Weighted clusters for the spin-1/2 XY model on the J₁–J₂ hyperoctagon lattice, J = (1, 0.5), Δ = 0

Spins 1/2 sit on the infinite J₁–J₂ hyperoctagon lattice. Its 3D cell has four sites (A1 to A4), and A2(0,1,0) is A2 shifted by (0,1,0) cells. Each cell's 18 bonds form two symmetry classes:
class 1, J₁ = 1: A1–A2(0,1,0), A1–A3(0,0,−1), A1–A4, A2–A3(1,0,0), A2–A4, A3–A4 (first neighbours, making a connected net)
class 2, J₂ = 0.5: A1–A2, A1–A2(−1,0,−1), A1–A3, A1–A3(1,1,0), A1–A4(0,1,0), A1–A4(0,0,−1), A2–A3, A2–A3(0,−1,−1), A2–A4(1,0,0), A2–A4(0,−1,0), A3–A4(−1,0,0), A3–A4(0,0,1) (second neighbours, making separate nets)
H = Σ J (SˣᵢSˣⱼ + SʸᵢSʸⱼ + Δ SᶻᵢSᶻⱼ) counts each bond once, with Δ = 0 and ħ = 1. Bound the ground-state energy per site, e.

Bounds are rounded outwards (lower ones down, upper ones up), and a tiny safety margin can shift even round values. Gaps and percentages come from the printed numbers.

Let t₁, t₂ be the means of ⟨SˣSˣ + SʸSʸ⟩ over each class and z₁, z₂ those of ⟨SᶻSᶻ⟩ over each class. Then e = 1.5 t₁ + 1.5 t₂. One bond splits by its total Sᶻ, with levels −0.5, 0.5, 0 in class 1; −0.25, 0.25, 0 in class 2. Term by term, e ≥ −(3/2) × 0.5 − 3 × 0.25 = −1.5000.

Any state bounds e from above. These repeat a unit along the given cell vectors, perhaps with commuting or disjoint gates on top, so that interval arithmetic can evaluate them on the infinite lattice.
optimized unit | repeated by | e ≤
four unentangled spins | (1,0,0) (0,1,0) (0,0,1) | −0.25 + 10⁻⁶
four spins with 18 commuting gates exp(−iθSᶻSᶻ), one a bond, in local axes | (1,0,0) (0,1,0) (0,0,1) | −0.3056
one 16-site cluster | (1,2,2) (1,2,0) (1,0,0) | −0.2935
one 16-site cluster joined by four 4-site gates | (1,2,0) (1,1,2) (1,0,0) | −0.3068

For Anderson's cluster bound, spread one cell's total couplings, 6 for t₁, 6 for t₂, 0 for z₁ and 0 for z₂, over the matching terms in a cluster, to make an operator W. Averaged over its symmetry copies, ⟨W⟩ = 4e in the ground state, so e ≥ λ/4 for its lowest eigenvalue λ. The weights can be tuned, and other terms added with weights that cancel over equivalent places, since neither changes that average. These are six of 50 clusters tried with tuned weights, each the best trade-off of bound and simplicity in its size range, except V, picked as a weaker contrast:
I, a tetrahedron with one of its 18 neighbours: A1, A2, A3, A4, A1(0,−1,0)
II, A1 with six of its nine neighbours: A1, A4, A3(0,0,−1), A2, A2(−1,0,−1), A3, A4(0,0,−1)
III, a tetrahedron with five of its 18 neighbours: A1, A2, A3, A4, A1(0,−1,0), A3(1,0,0), A1(0,0,1), A2(−1,0,0), A2(0,1,0)
IV, a triangle with nine of its 15 neighbours: A1, A2, A4, A3, A3(1,0,0), A3(0,0,−1), A1(0,−1,0), A2(0,1,0), A1(0,0,1), A2(−1,0,0), A4(1,0,0), A4(0,0,−1)
V, A1 with three of its nine neighbours and eight further sites: A1, A4, A2(0,1,0), A3(0,0,−1), A2(−1,0,0), A2(0,0,−1), A3(1,0,0), A3(0,1,0), A4(1,1,0), A4(−1,0,−1), A1(1,0,0), A1(−1,0,0)
VI, a class-1 bond with its twelve neighbours: A1, A2(0,1,0), A4, A3(0,0,−1), A4(0,1,0), A3(1,1,0), A3, A3(0,1,0), A4(0,0,−1), A4(1,1,0), A2, A1(0,1,0), A2(−1,0,−1), A1(1,1,1)

The table has certified lower bounds on e, with the number of free weights in brackets. The gap is from a row's best bound to the best trial state's energy, relative to that energy's magnitude, 0.3068.
cluster | sites | bonds by class | equal weights | tuned weights | added pair terms | added four-site terms | gap | seconds
I | 5 | 4+4 | −0.5294 | −0.4423 (12) | none free | −0.4173 (22) | 36% | 0.1
II | 7 | 6+7 | −0.4361 | −0.3961 (10) | none free | −0.3838 (20) | 25% | 0.3
III | 9 | 8+10 | −0.4244 | −0.3673 (32) | −0.3665 (58) | not run | 19% | 2
IV | 12 | 11+14 | −0.4652 | −0.3573 (24) | −0.3559 (50) | not run | 16% | 7
V | 12 | 3+15 | −0.7395 | −0.4626 (4) | −0.4605 (8) | not run | 50% | 2
VI | 14 | 13+18 | −0.4202 | −0.3499 (14) | −0.3487 (30) | not run | 14% | 16
On VI, tuned weights close 62% of the gap from −0.4202 and added pair terms 1.1%. The 9 sites of III beat the 12 of V by 0.094.

Number the sites of II from 1 to 7. Each row's terms share its weight evenly.
for | terms | equal weight | mean in a ground state of that W | tuned weight
t₁ | 1–2, 1–3 | 2 | −0.068 | 3.16
t₁ | 2–4, 3–5 | 2 | −0.160 | 1.42
t₁ | 2–6, 3–7 | 2 | −0.160 | 1.42
t₂ | 1–4, 1–5 | 12/7 | −0.143 | 2.41
t₂ | 1–6, 1–7 | 12/7 | −0.143 | 2.41
t₂ | 2–3 | 6/7 | −0.264 | 0.18
t₂ | 4–6, 5–7 | 12/7 | −0.149 | 1
z₁ | 1–2, 1–3 | 0 | −0.032 | 0.46
z₁ | 2–4, 3–5 | 0 | −0.060 | −0.23
z₁ | 2–6, 3–7 | 0 | −0.060 | −0.23
z₂ | 1–4, 1–5 | 0 | −0.046 | −0.03
z₂ | 1–6, 1–7 | 0 | −0.046 | −0.03
z₂ | 2–3 | 0 | −0.067 | 0.36
z₂ | 4–6, 5–7 | 0 | −0.101 | −0.3
Equal weights let t₂ be −0.264 on 2–3 but −0.143 on the equivalent 1–6. Tuning gives these two terms the weights 0.18 and 1.2, and both means become −0.110 in a mixture of the tuned W's lowest states. For total Sᶻ = 1/2, 3/2, 5/2, 7/2, W's lowest levels are −1.5844, −1.5836, −1.4790, 0.0000. With these rounded weights, interval Cholesky factorization proves W ≥ −1.5844, so e ≥ −0.3961.

The best lower bound is the table's entry for VI with added pair terms, whose certificate isn't printed. So −0.3487 ≤ e ≤ −0.3068, which is 0.0568 to 0.0987 below the unentangled state's −0.25. Diagonalizing 16 sites with periods (1,1,2) (1,−1,0) (0,1,−1) gives an uncertified −0.3290.
uncertified mean | optimum of cluster VI | best trial state | difference × coefficient in e
t₁ | −0.1300 | −0.1302 | −0.0003
t₂ | −0.1024 | −0.0743 | 0.0422
z₁ | −0.0480 | −0.0406 | 0.0000
z₂ | −0.0207 | −0.0079 | 0.0000
The last column adds up to 0.0419, which is cluster VI's gap.

Retuning cluster IV, without added terms, at other values of Δ gives these bounds, beside its uncertified means:
Δ | e ≥ | t₁ | t₂ | z₁ | z₂
−0.6 | −0.4501 | 0.00 | 0.00 | 0.25 | 0.25
−0.4 | −0.3209 | −0.12 | −0.11 | −0.03 | −0.02
−0.2 | −0.3377 | −0.13 | −0.11 | −0.04 | −0.02
0.2 | −0.3790 | −0.13 | −0.10 | −0.05 | −0.02
0.4 | −0.4029 | −0.14 | −0.10 | −0.06 | −0.03
0.8 | −0.4579 | −0.14 | −0.09 | −0.06 | −0.04
Used as a trial state at another Δ, the original ground state has energy e + (1.5 z₁ + 1.5 z₂)(Δ), which can't be below that row's bound. Since e ≤ −0.3068, Δ = 0.8 gives 1.5 z₁ + 1.5 z₂ ≥ (−0.4579 + 0.3068)/0.8 ≥ −0.189 and Δ = −0.4 gives 1.5 z₁ + 1.5 z₂ ≤ (−0.3209 + 0.3068)/(−0.4) ≤ 0.036.